The order of the low levels of He₃H⁵⁺ (line, R = 1.25 bohr)

Two electrons move in the continuum around fixed nuclei: He(1), He(2), H and He(3) lie on a line in that order, with spacing R, where R = 1.25. In atomic units Ĥ = h₁ + h₂ + 1/r₁₂, with h = −∇²/2 − 2/r_He(1) − 2/r_He(2) − 1/r_H − 2/r_He(3). Energies omit the nuclear repulsion, 2·2/1.25 + 4/1.25 + 2/2.5 + 4/2.5 + 4/3.75 ≈ 9.867. The point group is C∞v, of whose rotations about the z axis only multiples of 45° are used to sort the states. Levels are numbered 1¹Σ⁺, 2¹Σ⁺, … in each sector. How much of their order can be proved?

Bounds are rounded outwards (lower ones down, upper ones up). Gaps come from the printed numbers.

The states of h below −1.2 are counted by the eigenvalues above 1 of its Birman–Schwinger kernel. Expanding that in 2024 Sturmians, with a bound on the rest, shows that eigenvalue number 27 is at most 0.973, so there are only 26: 10×σ + 5×π + 2×δ + φ. Gaussian orbitals |i⟩ approximate those, and 2×π + 2×σ more allow for correlation. Bounds on their residuals prove h ≥ Σ eᵢ|i⟩⟨i| − 1.2(1 − P), where P projects on all 32. These are the main ones used below, with their radius about the centre of charge, their mean inverse distance from each kind of centre (which shows where they sit) and their e:

orbital | √⟨r²⟩ | ⟨1/r_He(1)⟩ | ⟨1/r_He(2)⟩ | ⟨1/r_H⟩ | ⟨1/r_He(3)⟩ | e
1σ | 1.16 | 1.09 | 1.86 | 0.75 | 0.39 | −5.318
2σ | 1.73 | 0.72 | 0.61 | 1.04 | 1.31 | −4.380
3σ | 1.82 | 1.31 | 0.96 | 0.65 | 0.91 | −3.982
4σ | 1.73 | 0.60 | 0.92 | 1.12 | 0.96 | −2.923
1π | 1.7 | 0.58 | 0.78 | 0.63 | 0.41 | −2.846

Without repulsion a configuration has its bare energy, the sum of its e. A state with an electron outside P is only known to lie above −5.318 − 1.2 = −6.518, a ceiling on every bound from these orbitals. Bazley's projection restores part of the repulsion: by Cauchy–Schwarz, 1/r₁₂ is at least the operator that is (Q r₁₂ Q)⁻¹ on a set Q of configurations and 0 elsewhere, so that replacement lowers every level. Here Q holds all 1024 products, and the true Ĥ in the same space gives upper bounds (50 s). Each gap is relative to the level's distance below the one-electron ion at −5.316.

level | leading configuration (uncertified) | its bare energy | lower | upper | gap
1¹Σ⁺ | (1σ)² 89% | −5.318 − 5.318 = −10.636 | −9.643 | −9.580 | 1.5%
1³Σ⁺ | 1σ 2σ 94% | −5.318 − 4.380 = −9.698 | −9.239 | −9.231 | 0.20%
2¹Σ⁺ | 1σ 2σ 81% | −5.318 − 4.380 = −9.698 | −9.149 | −9.121 | 0.74%
2³Σ⁺ | 1σ 3σ 94% | −5.318 − 3.982 = −9.300 | −8.706 | −8.681 | 0.74%
3¹Σ⁺ | 1σ 3σ 66% | −5.318 − 3.982 = −9.300 | −8.432 | −8.333 | 3.3%
4¹Σ⁺ | (2σ)² 63% | −4.380 − 4.380 = −8.760 | −8.125 | −8.080 | 1.6%
3³Σ⁺ | 2σ 3σ 98% | −4.380 − 3.982 = −8.362 | −7.973 | −7.961 | 0.45%
4³Σ⁺ | 1σ 4σ 97% | −5.318 − 2.923 = −8.241 | −7.689 | −7.653 | 1.5%
5¹Σ⁺ | 1σ 4σ 51% | −5.318 − 2.923 = −8.241 | −7.620 | −7.521 | 4.5%
1³Π | 1σ 1π 95% | −5.318 − 2.846 = −8.164 | −7.580 | −7.564 | 0.71%
1¹Π | 1σ 1π 88% | −5.318 − 2.846 = −8.164 | −7.512 | −7.480 | 1.5%

The same calculation puts every other level at −7.465 or above, so exactly 5·1 + 1·2 + 4·3 + 1·6 = 25 states lie lower, counting each level's spin and spatial degeneracy. The proved order is 1¹Σ⁺ < 1³Σ⁺ < 2¹Σ⁺ < 2³Σ⁺ < 3¹Σ⁺ < 4¹Σ⁺ < 3³Σ⁺ < 4³Σ⁺ < {5¹Σ⁺, 1³Π} < 1¹Π, with overlapping enclosures in braces.

Separate Temple–Lehmann bounds with correlated Gaussians narrow 1¹Σ⁺ to [−9.588038, −9.587381], 1³Σ⁺ to [−9.232027, −9.231601], 2³Σ⁺ to [−8.6858, −8.6838], 3³Σ⁺ to [−7.9662, −7.9620], 4³Σ⁺ to [−7.6684, −7.6591] and 1³Π to [−7.56769, −7.56624].

Where one configuration makes up at least half of both a triplet and a singlet of the same symmetry, the best of these enclosures test Hund's rule. The means are those of the pure configuration in each spin:

configuration | levels | ⟨r₁₂⟩ | ⟨1/r₁₂⟩ | singlet − triplet | lower level
1σ 2σ | 1³Σ⁺, 2¹Σ⁺ | 2.32, 1.99 | 0.504, 0.699 | [0.082601, 0.111027] | triplet
1σ 3σ | 2³Σ⁺, 3¹Σ⁺ | 1.95, 1.67 | 0.612, 0.990 | [0.2518, 0.3528] | triplet
1σ 4σ | 4³Σ⁺, 5¹Σ⁺ | 2.06, 1.98 | 0.596, 0.804 | [0.0391, 0.1474] | triplet
1σ 1π | 1³Π, 1¹Π | 1.85, 1.66 | 0.638, 0.784 | [0.05424, 0.08769] | triplet